Testing six moments of three qubits

X, Y, Z are Pauli matrices. Does any state have these means?
  (a) ⟨Z₁⟩ = 0, ⟨Z₂⟩ = −0.7, ⟨Z₃⟩ = −0.4, ⟨Y₁Y₃⟩ = −0.5, ⟨Z₁Z₃⟩ = −0.4, ⟨Y₁Z₂Y₃⟩ = 0.7
  (b) ⟨Z₁⟩ = −0.7, ⟨Z₂⟩ = −0.4, ⟨Z₃⟩ = 0.5, ⟨Y₁Y₃⟩ = 0.4, ⟨Z₁Z₃⟩ = −0.5, ⟨Y₁Z₂Y₃⟩ = 0.4
  (c) ⟨Z₁⟩ = −0.3, ⟨Z₂⟩ = 0.7, ⟨Z₃⟩ = −0.7, ⟨Y₁Y₃⟩ = −0.3, ⟨Z₁Z₃⟩ = 0, ⟨Y₁Z₂Y₃⟩ = −0.7
  (d) ⟨Z₁⟩ = 0.2, ⟨Z₂⟩ = −1, ⟨Z₃⟩ = 0.2, ⟨Y₁Y₃⟩ = 0.3, ⟨Z₁Z₃⟩ = −0.5, ⟨Y₁Z₂Y₃⟩ = −0.6

(a) For A = x₁ + x₂·Z₂ + x₃·iY₁X₃ + x₄·iX₁Y₃ + x₅·Y₁Y₃ with real x, every state has ⟨A†A⟩ = xᵀMx ≥ 0. Here Mᵢⱼ is the real part of ⟨Oᵢ†Oⱼ⟩, for the operators O in A:
  M₁₁ = 1; M₁₂ = ⟨Z₂⟩; M₁₃ = 0; M₁₄ = 0; M₁₅ = ⟨Y₁Y₃⟩
  M₂₂ = 1; M₂₃ = 0; M₂₄ = 0; M₂₅ = ⟨Y₁Z₂Y₃⟩
  M₃₃ = 1; M₃₄ = ⟨Z₁Z₃⟩; M₃₅ = ⟨Z₃⟩
  M₄₄ = 1; M₄₅ = ⟨Z₁⟩
  M₅₅ = 1
With the given numbers, M = [[1, −0.7, 0, 0, −0.5], [−0.7, 1, 0, 0, 0.7], [0, 0, 1, −0.4, −0.4], [0, 0, −0.4, 1, 0], [−0.5, 0.7, −0.4, 0, 1]]. No principal 2 × 2 minor is negative. Completing squares,
  10xᵀMx = (2/5)(−2x₃ + 5x₄)² + (2/105)(21x₃ − 10x₅)² + (1/10)(10x₁ − 7x₂ − 5x₅)² + (1/510)(51x₂ + 35x₅)² + (380/119)x₅².

No square has a negative coefficient, which proves nothing by itself. But the means are those of |↑↑↑⟩ − 3|↑↓↓⟩ + |↓↑↑⟩ − |↓↑↓⟩ + 2|↓↓↑⟩ + 2|↓↓↓⟩ (with Z = 1 on ↑), of squared norm 20.

(b) With the given numbers, M = [[1, −0.4, 0, 0, 0.4], [−0.4, 1, 0, 0, 0.4], [0, 0, 1, −0.5, 0.5], [0, 0, −0.5, 1, −0.7], [0.4, 0.4, 0.5, −0.7, 1]]. Completing squares,
  10xᵀMx = (5/2)(2x₃ − x₄ + x₅)² + (3/10)(5x₄ − 3x₅)² + (2/5)(5x₁ − 2x₂ + 2x₅)² + (14/15)(3x₂ + 2x₅)² − (8/15)x₅².

The squared forms are independent, so a negative coefficient makes xᵀMx negative for some x, and no state has these means. For example, A = 2 + 2Z₂ + iY₁X₃ − 2iX₁Y₃ − 3Y₁Y₃ demands 22 + 8⟨Z₂⟩ − 12⟨Y₁Y₃⟩ − 12⟨Y₁Z₂Y₃⟩ − 4⟨Z₁Z₃⟩ − 6⟨Z₃⟩ + 12⟨Z₁⟩ ≥ 0, but 22 + 8·(−0.4) − 12·0.4 − 12·0.4 − 4·(−0.5) − 6·0.5 + 12·(−0.7) = −0.2.

(c) With the given numbers, M = [[1, 0.7, 0, 0, −0.3], [0.7, 1, 0, 0, −0.7], [0, 0, 1, 0, −0.7], [0, 0, 0, 1, −0.3], [−0.3, −0.7, −0.7, −0.3, 1]]. Completing squares,
  10xᵀMx = (1/10)(10x₃ − 7x₅)² + (1/10)(10x₄ − 3x₅)² + (1/10)(10x₁ + 7x₂ − 3x₅)² + (1/330)(−49x₂ + 33x₅)² − (359/165)x₂².

No state has these means: A = 1 − 2Z₂ − iY₁X₃ − iX₁Y₃ − 2Y₁Y₃ demands 11 − 4⟨Z₂⟩ − 4⟨Y₁Y₃⟩ + 8⟨Y₁Z₂Y₃⟩ + 2⟨Z₁Z₃⟩ + 4⟨Z₃⟩ + 4⟨Z₁⟩ ≥ 0, but 11 − 4·0.7 − 4·(−0.3) + 8·(−0.7) + 4·(−0.7) + 4·(−0.3) = −0.2.

(d) With the given numbers, M = [[1, −1, 0, 0, 0.3], [−1, 1, 0, 0, −0.6], [0, 0, 1, −0.5, 0.2], [0, 0, −0.5, 1, 0.2], [0.3, −0.6, 0.2, 0.2, 1]]. Completing squares,
  10xᵀMx = (2/5)(−5x₁ + 5x₂ − 3x₅)² + (1/10)(10x₃ − 5x₄ + 2x₅)² + (3/10)(5x₄ + 2x₅)² + (3/40)(−5x₁ + 8x₅)² − (15/8)x₁².

No state has these means: A = 2 + 2Z₂ + Y₁Y₃ demands 9 + 8⟨Z₂⟩ + 4⟨Y₁Y₃⟩ + 4⟨Y₁Z₂Y₃⟩ ≥ 0, but 9 + 8·(−1) + 4·0.3 + 4·(−0.6) = −0.2.